Do 4dσ and 5gσ cross in BeLi⁶⁺?

An electron in ℝ³ has H = −½Δ − 4/r_A − 3/r_B in atomic units, with A and B fixed R apart. In ξ = (r_A+r_B)/R and η = (r_B−r_A)/R, the level 4dσ has axial angular momentum m = 0, one node in ξ and 2 nodes in η, and 5gσ has m = 0, no node in ξ and 4 nodes in η (the names are those of the united atom). Are their energies E(R) ever equal?

Bounds are rounded outwards (lower ones down, upper ones up). The column "apart by at least" and the percentage come from the printed bounds.

4dσ starts from charge 7's 4d as −49/32 − (7/40)R². 2sσ, 3pσ and 4dσ never cross, so at large R they end at −2 (n = 2 on A), −9/8 (n = 2 on B) and −8/9 (n = 3 on A), 4dσ with parabolic numbers n₁ = 1, n₂ = 1. There it is about −8/9 − 3/R.
5gσ starts from charge 7's 5g as −49/50 − 0.01358R². 1sσ, 2pσ, 3dσ, 4fσ and 5gσ never cross, so at large R they end at −8 (n = 1 on A), −9/2 (n = 1 on B), −2 (n = 2 on A), −9/8 (n = 2 on B) and −8/9 (n = 3 on A), 5gσ with parabolic numbers n₁ = 0, n₂ = 2. There it is about −8/9 − 3/R − 27/(4R²).
These series put 4dσ lower at small R and 5gσ lower at large R.

With E = −2p²/R², 2r_Ar_B(H−E) is the sum of X = −∂(ξ²−1)∂ + p²(ξ²−1) − 7Rξ on ξ > 1 and Y = −∂(1−η²)∂ + p²(1−η²) − Rη on |η| < 1. 4dσ pairs X's second eigenvalue α with Y's third β, and 5gσ the lowest with the fifth. As α + β grows with p and vanishes at the level, a level is above a trial energy exactly when its α + β > 0 there. On Laguerre and Legendre series, X and Y are diagonal plus a sum of squares. Dropping the squares beyond a cut gives exact floors under α and β, and zeroing the coefficients beyond it gives ceilings.
At R = 4 and p = 3.5, 4dσ has α ≤ −14 and β ≤ 13, so α + β ≤ −1; 5gσ has α ≥ −25 and β ≥ 26, so α + β ≥ 1. So 4dσ < −2(3.5/4)² < 5gσ.
At R = 6 and p = 5.1, 4dσ has α ≥ −19.1 and β ≥ 20.6, so α + β ≥ 1.5; 5gσ has α ≤ −35.5 and β ≤ 34.2, so α + β ≤ −1.3. So 5gσ < −2(5.1/6)² < 4dσ.
Hence they cross between 4 and 6. At 6, cuts at N Laguerre and L Legendre terms give:
N | L | 5gσ | 4dσ | apart by at least | time
3 | 6 | [−1.72, −1.41] | [−1.48, −1.36] | overlap | 10 ms
3 | 8 | [−1.590, −1.521] | [−1.388, −1.380] | 0.133 | 10 ms
3 | 10 | [−1.530, −1.528] | [−1.384, −1.380] | 0.144 | 10 ms

Bisecting [4, 6], with cuts that enclose each level to 1/30 of their difference before rounding:
R | 4dσ | 5gσ | lower | N, L (each the larger of the two levels')
5 | [−1.480, −1.479] | [−1.508, −1.507] | 5gσ | 4, 10
4.5 | [−1.541, −1.540] | [−1.459, −1.457] | 4dσ | 4, 9
4.8 | [−1.503, −1.502] | [−1.492, −1.491] | 4dσ | 4, 10
4.9 | [−1.4907, −1.4906] | [−1.5005, −1.5001] | 5gσ | 4, 10
4.85 | [−1.49654, −1.49652] | [−1.49599, −1.49597] | 4dσ | 4, 11
4.88 | [−1.4931, −1.4929] | [−1.4987, −1.4985] | 5gσ | 4, 11
4.86 | [−1.4954, −1.4953] | [−1.4969, −1.4968] | 5gσ | 4, 11
A crossing lies in [4.85, 4.86], a range of 0.21%. The product RE falls as R grows, by the virial theorem, so the energy there is between 4.86×(−1.4954)/4.85 ≥ −1.4985 and 4.85×(−1.4965)/4.86 ≤ −1.4934, using long cuts for 4dσ's floor at 4.86 and its ceiling at 4.85.

There, uncertified, 4dσ has kinetic energy 0.918, ⟨ξ⟩ = 1.41 and ⟨η⟩ = 0.42 in its eigenfunctions of X and Y, and 5gσ has 1.916, 1.19 and −0.03, so the slopes differ by 0.998/4.85 ≈ 0.21. Both have m = 0, yet the non-crossing rule fails, because α is a further conserved quantity: about −16.2 for 4dσ and −29.3 for 5gσ.

Since RE falls, on a stretch [x, y] the difference 4dσ − 5gσ is at least (y × 4dσ's floor at y − x × 5gσ's ceiling at x)/y:
on [11.26, 12], (11.26×1.225 − 12×1.137)/12 ≥ 0.0124;
on [10.42, 11.26], (10.42×1.262 − 11.26×1.153)/11.26 ≥ 0.0148;
on [9.44, 10.42], (9.44×1.316 − 10.42×1.174)/10.42 ≥ 0.0182;
on [8.3, 9.44], (8.3×1.39 − 9.44×1.21)/9.44 ≥ 0.0121;
on [7.1, 8.3], (7.1×1.47 − 8.3×1.25)/8.3 ≥ 0.00746;
on [6.14, 7.1], (6.14×1.52 − 7.1×1.31)/7.1 ≥ 0.00447;
on [6, 6.14], (6×1.52 − 6.14×1.38)/6.14 ≥ 0.105.
That excludes a crossing from 6 to 12.